Bounds on the pair-binding energy of a seven-site cluster with 12 bonds in the attractive Hubbard model

The seven sites have one orbital each, and the 12 bonds are 1–2–3–4–5–6, 1–4, 1–7, 2–5, 2–6, 2–7, 3–6 and 4–7. The Hamiltonian is H = −t Σ hᵢⱼ + Σ εᵢnᵢ + U Σ nᵢ↑nᵢ↓, where hᵢⱼ = Σσ (c†ᵢσ cⱼσ + h.c.) hops along a bond. Here t = 1 and U = −8, so energies are in units of t. The site energy εᵢ is 2 on site 6, and 0 elsewhere.

E(N) is the lowest energy of this finite lattice model with N electrons and any spin. We bound Δ = E(8) + E(6) − 2E(7).

Bounds are rounded outwards (lower ones down, upper ones up). Differences and percentages come from the printed numbers.

The one-electron levels are −3.379, −0.932, −0.088, 0, 1, 2.446 and 2.953, so seven free electrons leave an open shell, with one in the orbital at 0. Site by site, the frontier orbital is (0, 0, 0.71, 0, −0.71, 0, 0) at 0.

energy | N = 6 | N = 7 | N = 8 | second difference
free electrons | −8.798 | −8.798 | −8.798 | 0.000
least interaction energy | −24 | −24 | −32 | −8
best determinant found (upper bounds) | −26.281 | −27.625 | −34.222 | −5.253
Lanczos vector (upper bounds) | −27.024 | −28.473 | −34.760 | −4.838

The Lanczos vectors have spins 0, 1/2 and 0. To prove Δ < 0, a lower bound on E(7) must exceed the mean of its neighbours' upper bounds, −30.892. For each N we minimize ⟨H⟩ over moments for which ⟨A†B⟩ is a positive semidefinite matrix and ⟨A†(Σnᵢ − N)⟩ = 0, averaging over the four permutations of the sites that preserve H, and verify the dual solution in interval arithmetic. For N = 7 every multiplet has a member with total Sᶻ = ½, so that is fixed too. Rung 0 draws A and B from 1, cᵢσ, nᵢ, nᵢ↑nᵢ↓, cᵢ↑cᵢ↓ and the spins Sᵢ, and each later rung adds a family, all together with adjoints, spin-rotated images and i ↔ j.

rung | added | most moments | seconds | E(6) ≥ | E(7) ≥ | E(8) ≥ | Δ ≥ | Δ ≤
0 | – | 165 | 0.09 | −32.799 | −32.799 | −40.799 | −16.652 | 3.814
1 | nᵢ↓cᵢ↑ on the 7 sites | 233 | 0.3 | −27.878 | −29.831 | −35.501 | −6.433 | −2.122
2 | c†ⱼ↓cᵢ↑cᵢ↓ on the 12 bonds | 598 | 0.4 | −27.699 | −29.558 | −35.303 | −6.056 | −2.668
3 | nᵢcⱼ↑ on the 12 bonds | 1107 | 1.2 | −27.112 | −28.959 | −34.876 | −5.042 | −3.866
4 | c†c and cc on all 21 pairs (the D, Q and G conditions) | 1560 | 3.8 | −27.079 | −28.813 | −34.829 | −4.962 | −4.158
5 | c†ₖ↓cᵢ↑cᵢ↓ on the 9 pairs i, k two bonds apart | 1900 | 7.6 | −27.061 | −28.730 | −34.813 | −4.928 | −4.324
6 | nᵢcₖ↑ on the 9 pairs i, k two bonds apart | 2065 | 13 | −27.053 | −28.694 | −34.797 | −4.904 | −4.396
7 | Sᶻᵢcⱼ↑ + S⁻ᵢcⱼ↓ on the 12 bonds | 2952 | 27 | −27.045 | −28.648 | −34.786 | −4.885 | −4.488

Rung 1 is the first to prove Δ < 0, so no chemical potential makes N = 7 the ground state. Moving one electron between two separate copies that hold 7 each lowers their total energy by 4.488 to 4.885. Rung 3 shows that the determinants' −5.253 is too low. The last brackets on the three energies are 0.021, 0.175 and 0.026 wide, which makes that on Δ 0.397 wide, or 8.2% of the trial states' |Δ|.

Rung 7 gives these bounds when it is told less about the sector. With only the mean number fixed, it admits an equal mixture of 6 and 8 electrons, so no list of operators could prove Δ < 0.

rung 7 with | E(6) ≥ | E(7) ≥ | E(8) ≥ | Δ ≥ | Δ ≤
no condition on Sᶻ | −27.045 | −30.964 | −34.786 | −4.885 | 0.144
only ⟨Σnᵢ⟩ = N | −27.047 | −30.971 | −34.789 | −4.890 | 0.158

These are some of the last rung's uncertified moments, with the symmetry-averaged trial states' in brackets.

moment | N = 6 | N = 7 | N = 8
⟨n₁⟩ | 0.808 (0.810) | 0.791 (0.727) | 1.034 (1.023)
⟨n₂⟩ | 0.710 (0.659) | 1.114 (0.935) | 1.164 (1.161)
⟨n₃⟩ | 1.485 (1.538) | 1.516 (1.748) | 1.738 (1.754)
⟨n₄⟩ | 0.638 (0.585) | 1.162 (1.020) | 1.222 (1.220)
⟨n₆⟩ | 0.064 (0.060) | 0.109 (0.095) | 0.070 (0.065)
Σ⟨nᵢ↑nᵢ↓⟩ | 2.694 (2.695) | 2.834 (2.793) | 3.706 (3.707)

Around other electron numbers, rung 6 gives:

N | E(N) ≥ | E(N) ≤ | Δ ≥ | trial Δ | Δ ≤
3 | −12.378 | −12.377 | – | – | –
4 | −18.822 | −18.798 | 4.529 | 4.777 | 4.825
5 | −20.689 | −20.442 | −4.991 | −4.938 | −4.444
6 | −27.053 | −27.024 | 4.665 | 5.133 | 5.191
7 | −28.694 | −28.473 | −4.904 | −4.838 | −4.396
8 | −34.797 | −34.760 | 4.681 | 4.998 | 5.072
9 | −36.145 | −36.049 | −4.741 | −4.700 | −4.508
10 | −42.042 | −42.038 | 4.672 | 4.769 | 4.777
11 | −43.259 | −43.258 | – | – | –